The low levels of He₈H₇²²⁺ as a centred cube with a larger concentric octahedron

Nucleus 1 (charge 1) is at the origin; nuclei 2–9 (charge 2) are 0.64 from the origin along (±1,±1,±1); nuclei 10–15 (charge 1) are 0.96 from the origin along ±x, ±y and ±z. They are held fixed. An electron in ℝ³, at distances r₁, …, r₁₅ from them, has H = −½Δ − 1/r₁ − 2/r₂ − … − 2/r₉ − 1/r₁₀ − … − 1/r₁₅ in atomic units. Which levels lie below −16.82, and in what order?

Bounds are rounded outwards (lower ones down, upper ones up). Gaps come from the printed bounds.

The point group Oh makes the sites within {2–9} and {10–15} equivalent. Its 10 symmetry sectors are named here by a function that belongs to each, about the centroid, (s) being the invariant one; (x²−y²) is 2-fold, and (x,y,z) and (xy) are 3-fold. The second level of (s) is called 2(s). One s orbital on each of the 15 sites spans 3×(s), 2×(x,y,z), (xy), (x²−y²) and (xyz).

The table gives the distances Rᵢⱼ and, from their unrounded values, the potential of the other charges Zⱼ and ⟨H⟩ (rounded up) in each nucleus's own 1s orbital.
site | to 1 | to 2–9 | to 10–15 | Σ Zⱼ/Rᵢⱼ | 1s energy
1 | – | 0.64 (×8) | 0.96 (×6) | 31.3 | −18.5
2 | 0.64 | 0.739 (×3), 1.05 (×3), 1.28 | 0.789 (×3), 1.43 (×3) | 22.9 | −22.8
10 | 0.96 | 0.789 (×4), 1.43 (×4) | 1.36 (×4), 1.92 | 20.3 | −15.4

By Birman–Schwinger, the levels below −(5.8)²/2 are as many as the eigenvalues above 5.8 of Σ ZᵢPᵢₙ/n, where Zᵢ is site i's charge and Pᵢₙ projects on its shell n of Sturmians (hydrogen orbitals with exponent 5.8) in the inner product of −½Δ + 16.82. Past shell N, replacing 1/n by 0 can only lower that count, and by 1/(N+1) only raise it. The larger count is finite once 23/(N+1) < 5.8, from N = 3 on. Interval arithmetic gives these numbers of levels in each sector, and of states in all:
N | (s) | (x,y,z) | (xy) | (x²−y²) | others | states | time
2 | ≥0 | ≥0 | ≥0 | ≥0 | ≥0 | ≥0 | 20 ms
3 | 1–11 | 0–15 | 0–9 | 0–8 | 0–18 | 1–139 | 70 ms
4 | 1–2 | 1–2 | 0–1 | 0–1 | 0–1 | 4–14 | 50 ms
6 | 2 | 1 | 1 | 1 | 0 | 10 | 0.1 s
So exactly 10 states, not counting spin, lie below −16.82.

Moving the exponent from 5.8 until a count changes encloses each level E.
level | N=4 (0.1 s) | N=8 (0.2 s) | N=14 (3.1 s) | functions | last gap/(−E)
1(s) | [−29.6, −25.6] | [−29.111, −29.050] | [−29.094, −29.082] | 455 | 0.04%
2(s) | [−20.4, −13.1] | [−19.07, −18.95] | [−19.0427, −19.0336] | 455 | 0.05%
1(x,y,z) | [−25.2, −18.8] | [−24.10, −23.96] | [−24.06, −24.04] | 1080 | 0.08%
1(xy) | [−21.9, −12.1] | [−19.55, −19.26] | [−19.475, −19.439] | 1004 | 0.2%
1(x²−y²) | [−19.8, −11.7] | [−18.397, −18.303] | [−18.3835, −18.3771] | 697 | 0.03%
Of 9 pairs of levels in different sectors, these columns order 3, 9 and 9. N = 14 proves 1(s) < 1(x,y,z) < 1(xy) < 2(s) < 1(x²−y²).

The first excitation, to 1(x,y,z), costs between 5.02 and 5.06.

With all lengths times 2, N = 14 gives 1(s) in [−15.749, −15.730], 1(x,y,z) in [−14.079, −14.035], 1(xy) in [−12.812, −12.725], 2(s) in [−12.374, −12.327] and 1(x²−y²) in [−11.5640, −11.5574]. So these levels have the same order at both sizes.